Partition function of an Ising spin glass on a Möbius ladder of 9 rungs

Spins σ = ±1 on sites a to r have H = −ΣJσσ′ over 27 bonds.
J = 1: ab, ar, bk, ef, en, gp, hi, hq, ij, ir, jk, lm, no, qr
J = −1: aj, bc, cd, cl, de, dm, fg, fo, gh, kl, mn, op, pq
Bound ln Z at kT = 2.

Bounds are rounded outwards (lower ones down, upper ones up), and the gaps between them come from the printed numbers.

As a trial state, keep only the tree ab, ar, bc, cd, en, fg, gh, hi, hq, ij, jk, kl, lm, mn, no, pq, qr. Correlations multiply along it, with t = tanh(1/2) = 0.4621, so the other bonds' J⟨σσ⟩ are: aj via rqhi, −t⁵; bk via arqhij, t⁷; cl via barqhijk, −t⁹; de via cbarqhijklmn, −t¹³; dm via cbarqhijkl, t¹¹; ef via nmlkjihg, t⁹; fo via ghijklmn, −t⁹; gp via hq, t³; ir via hq, t³; op via nmlkjihq, t⁹. Gibbs–Bogoliubov adds (2t³ − t⁵ + t⁷ + t¹¹ − t¹³)/T to 18 ln 2 + 17 ln cosh(1/2), so ln Z ≥ 14.609. Retuning the tree's correlations gives 14.660, with hq moving most, to 0.68.

If a random tree contains each bond with probability ρ, then H is the mean of tree models with couplings J/ρ, and convexity bounds ln Z from above. With the two trees
ab, bk, cd, cl, dm, ef, en, fo, gh, gp, hi, hq, ij, ir, jk, kl, op
ab, aj, ar, bc, cl, de, dm, fg, gh, hq, ir, jk, lm, mn, no, pq, qr
equally likely, ln Z ≤ 18 ln 2 + 7 ln cosh(1/2) + 10 ln cosh(1) ≤ 17.656. Over all 632,043 spanning trees, ρ is the effective resistance: 265/459 on aj, bk, cl, dm, en, fo, gp, hq, ir; 301/459 on ab, ar, bc, cd, de, ef, fg, gh, hi, ij, jk, kl, lm, mn, no, op, pq, qr. That gives 17.364.

Any n sites can hold Σρ ≤ n − 1, and within that limit the best ρ evens out |J|/ρ. The densest part is the whole graph, with Σ|J| = 27 for 17 tree bonds. So ln Z ≤ 18 ln 2 + 17 ln cosh(27/34) ≤ 17.354, whatever the signs.

Splitting Z by the relative signs of some spins merges them into one, which feels the sum of their fields. Each line bounds one branch's ln Z with its own best ρ, after any constant ΣJσσ′/T among the merged spins.
a = i: field b + h + 2r; 17 ln 2 + ln cosh(1) + 14 ln cosh(11/14) + ln cosh(1/2) ≤ 16.276
a = −i: field b − h − 2j; 17 ln 2 + ln cosh(1) + 14 ln cosh(11/14) + ln cosh(1/2) ≤ 16.276
a = i = k: field 2b + h + j − l + 2r; 16 ln 2 + 2 ln cosh(1) + 12 ln cosh(5/6) + ln cosh(1/2) ≤ 15.837
a = i = −k: field h − j + l + 2r; 16 ln 2 + ln cosh(1) + 12 ln cosh(19/24) + 2 ln cosh(1/2) ≤ 15.188
a = −i = k: field 2b − h − j − l; 16 ln 2 + ln cosh(1) + 12 ln cosh(19/24) + 2 ln cosh(1/2) ≤ 15.188
a = −i = −k: field −h − 3j + l; 16 ln 2 + ln cosh(3/2) + 12 ln cosh(3/4) + 2 ln cosh(1/2) ≤ 15.286
a = i = k = c: field b − d + h + j − 2l + 2r; 15 ln 2 + 2 ln cosh(1) + 10 ln cosh(17/20) + 2 ln cosh(1/2) ≤ 14.7514
a = i = k = −c: field 3b + d + h + j + 2r; 15 ln 2 + ln cosh(3/2) + ln cosh(1) + 10 ln cosh(4/5) + 2 ln cosh(1/2) ≤ 14.8342
a = i = −k = c: field −b − d + h − j + 2r; 15 ln 2 + ln cosh(1) + 10 ln cosh(4/5) + 3 ln cosh(1/2) ≤ 14.0989
a = i = −k = −c: field b + d + h − j + 2l + 2r; 15 ln 2 + 2 ln cosh(1) + 10 ln cosh(17/20) + 2 ln cosh(1/2) ≤ 14.7514
a = −i = k = c: field b − d − h − j − 2l; 15 ln 2 + ln cosh(1) + 10 ln cosh(4/5) + 3 ln cosh(1/2) ≤ 14.0989
a = −i = k = −c: field 3b + d − h − j; 15 ln 2 + ln cosh(3/2) + 10 ln cosh(3/4) + 3 ln cosh(1/2) ≤ 14.1957
a = −i = −k = c: field −b − d − h − 3j; 15 ln 2 + ln cosh(3/2) + 10 ln cosh(3/4) + 3 ln cosh(1/2) ≤ 14.1957
a = −i = −k = −c: field b + d − h − 3j + 2l; 15 ln 2 + ln cosh(3/2) + ln cosh(1) + 10 ln cosh(4/5) + 2 ln cosh(1/2) ≤ 14.8342
The table sums Z over these branches and those of further splits, giving each its own retuned tree for the lower bound. The spins are picked greedily for the upper bound, in an untimed search. Gaps are relative to ln Z − 18 ln 2, which by enumeration is 3.041.
spins merged | ln Z ≥ | ln Z ≤ | gap | time
ai | 14.822 | 16.970 | 71% | 0.3 s
aik | 14.923 | 16.801 | 62% | 0.3 s
aikc | 15.019 | 16.602 | 52% | 0.6 s
aikcm | 15.105 | 16.410 | 43% | 0.9 s
aikcme | 15.223 | 16.219 | 33% | 2 s
aikcmeg | 15.385 | 15.963 | 19% | 3 s
aikcmego | 15.488 | 15.605 | 3.8% | 3 s

Of nine rings of 4 bonds, abkj, ajir, bclk, cdml, denm, efon and fgpo are frustrated. Enumeration gives the levels −19 (×8), −17 (×90), −15 (×458), −13 (×1576), … and ln Z = 15.518. Bethe's choice ρ = 1 gives 15.720, which the bounds already show to be too high. At other temperatures, without branching, ln Z is bounded as follows.
T | tree ≥ | exact | reweighted ≤
8 | 12.60 | 12.69 | 12.81
4 | 13.01 | 13.29 | 13.79
1 | 21.37 | 22.54 | 28.39
1/2 | 39.54 | 40.28 | 54.73